The equation of state of the Hubbard model on the zigzag ladder

Spin-½ electrons move on an infinite one-dimensional lattice. The bonds are of two types:
  α (first neighbours): j–(j+1)
  β (second neighbours): j–(j+2)
Each site has four bonds.

  H = −Σ_bonds t T_ij + Σ_sites U d_i,

with T_ij = Σ_σ (c†_iσ c_jσ + h.c.), n_i = n_i↑ + n_i↓ and d_i = n_i↑ n_i↓. Here t = 1 and U = 8. Let e(n) be the ground-state energy per site at n electrons per site. What do bounds on it prove about the chemical potential, the charge gap at n = 1 and phase separation?

Bounds are rounded outwards (lower ones down, upper ones up), the lines' intercepts down and trial values Φ up. Percentages come from the printed numbers.

Lower bounds come from Anderson's argument. In a symmetry-averaged state equivalent terms have equal means, so one cell of H − μ Σ n_i has the same mean as any cluster operator h with the same total coefficient for each type of term. That mean is at least the lowest level of h over all particle numbers. The coefficients are optimized on the sites 0 1 2 3, and then on 0 1 2 3 4 5 6 7, there with T_ij and S_i·S_j allowed on further pairs (S_i the spin at i), in 8 s a point. Upper bounds are from matrix-product states of bond dimension up to 56. The gap between the two is given relative to the energy that the upper bound gains over uncorrelated sites, filled at random so as to minimize just the on-site terms.

At n = 1, with sites numbered from 1 as listed, the coefficients on four sites, at μ = 5, round to
  h = −0.68(T_12 + T_34)/2 − 0.32 T_23 − (T_13 + T_24)/2 + 1.43(d_1 + d_4)/2 + 6.57(d_2 + d_3)/2 − 1.26(n_1 + n_4)/2 − 3.74(n_2 + n_3)/2.
With 0, 1, 2, … electrons the lowest levels are about 0.00, −2.56, −4.61, −5.32, −5.917, −5.81, −5.32, −3.75, −2.00. The proved minimum gives e ≥ −5.9171 + 5 ≥ −0.918.

The table's other lower bounds, including all those on 8 sites, come from separate certificates that are not shown. Unless stated otherwise, what follows uses the better lower bound in each row. Each certificate holds at every density, as a line of slope μ below e(n).
n | lower bound, 4 sites | lower bound, 8 sites | upper bound | uncorrelated sites | gap | the better bound's line
1/3 | −1.235 | −1.122 | −1.067 | 0 | 5.2% | −0.46 − 1.987n
1/2 | −1.700 | −1.350 | −1.258 | 0 | 7.3% | −1.298 − 0.104n
2/3 | −1.487 | −1.253 | −1.180 | 0 | 6.2% | −2.061 + 1.212n
1 | −0.918 | −0.493 | −0.439 | 0 | 12% | −4.38 + 3.887n
4/3 | 1.493 | 1.698 | 1.768 | 2.667 | 7.8% | −8.956 + 7.99n
3/2 | 2.918 | 3.087 | 3.160 | 4.000 | 8.7% | −10.094 + 8.787n
5/3 | 4.583 | 4.641 | 4.680 | 5.333 | 6.0% | −11.326 + 9.58n
Exactly, e(0) = 0 and e(2) = 8.

Since e is convex, its slopes on either side of n lie between those of any chords to a lower and a higher density. The best chords give:
  n = 1/3: μ ≥ (−1.122 − 0)/(1/3) ≥ −3.37 and μ ≤ (−1.258 + 1.122)/(1/6) ≤ −0.81
  n = 1/2: μ ≥ (−1.350 + 1.067)/(1/6) ≥ −1.70 and μ ≤ (−1.180 + 1.350)/(1/6) ≤ 1.02
  n = 2/3: μ ≥ (−1.253 + 1.258)/(1/6) ≥ 0.03 and μ ≤ (−0.439 + 1.253)/(1/3) ≤ 2.45
  n = 1: μ ≥ (−0.493 + 1.180)/(1/3) ≥ 2.06 and μ ≤ (1.768 + 0.493)/(1/3) ≤ 6.79
  n = 4/3: μ ≥ (1.698 + 0.439)/(1/3) ≥ 6.41 and μ ≤ (3.160 − 1.698)/(1/6) ≤ 8.78
  n = 3/2: μ ≥ (3.087 − 1.768)/(1/6) ≥ 7.91 and μ ≤ (4.680 − 3.087)/(1/6) ≤ 9.56
  n = 5/3: μ ≥ (4.641 − 3.160)/(1/6) ≥ 8.88 and μ ≤ (8 − 4.641)/(1/3) ≤ 10.08
The charge gap at n = 1, the jump of the slope, is at most 6.79 − 2.06 = 4.73. Chords cannot show that it is positive.

If two densities coexist, e is linear between them. That rules out these pairs, and any that enclose them:
  0 and 1/2: mixed with weights 1/3 and 2/3, they have energy at least −0.900, but e(1/3) ≤ −1.067;
  1/3 and 2/3: mixed with weights 1/2 and 1/2, they have energy at least −1.188, but e(1/2) ≤ −1.258;
  1/2 and 1: mixed with weights 2/3 and 1/3, they have energy at least −1.065, but e(2/3) ≤ −1.180;
  2/3 and 4/3: mixed with weights 1/2 and 1/2, they have energy at least 0.222, but e(1) ≤ −0.439;
  1 and 3/2: mixed with weights 1/3 and 2/3, they have energy at least 1.893, but e(4/3) ≤ 1.768;
  4/3 and 5/3: mixed with weights 1/2 and 1/2, they have energy at least 3.169, but e(3/2) ≤ 3.160;
  3/2 and 2: mixed with weights 2/3 and 1/3, they have energy at least 4.724, but e(5/3) ≤ 4.680.

At a given μ the density minimizes e − μn. A line a + sn and a trial value Φ of e − μn then require a + (s − μ)n ≤ Φ.
  At μ = 0.5 the state with n = 2/3 reaches −1.513, so n ≥ (−1.513 + 0.460)/(−1.987 − 0.5) ≥ 0.42 and n ≤ (−1.513 + 2.061)/(1.212 − 0.5) ≤ 0.77.
  At μ = 2.5 the state with n = 1 reaches −2.939, so n ≥ (−2.939 + 2.061)/(1.212 − 2.5) ≥ 0.68 and n ≤ (−2.939 + 4.380)/(3.887 − 2.5) ≤ 1.04.
  At μ = 5 the state with n = 1 reaches −5.439, so n ≥ (−5.439 + 4.380)/(3.887 − 5) ≥ 0.95 and n ≤ (−5.439 + 8.956)/(7.99 − 5) ≤ 1.18.
  At μ = 7.5 the state with n = 4/3 reaches −8.232, so n ≥ (−8.232 + 4.380)/(3.887 − 7.5) ≥ 1.06 and n ≤ (−8.232 + 10.094)/(8.787 − 7.5) ≤ 1.45.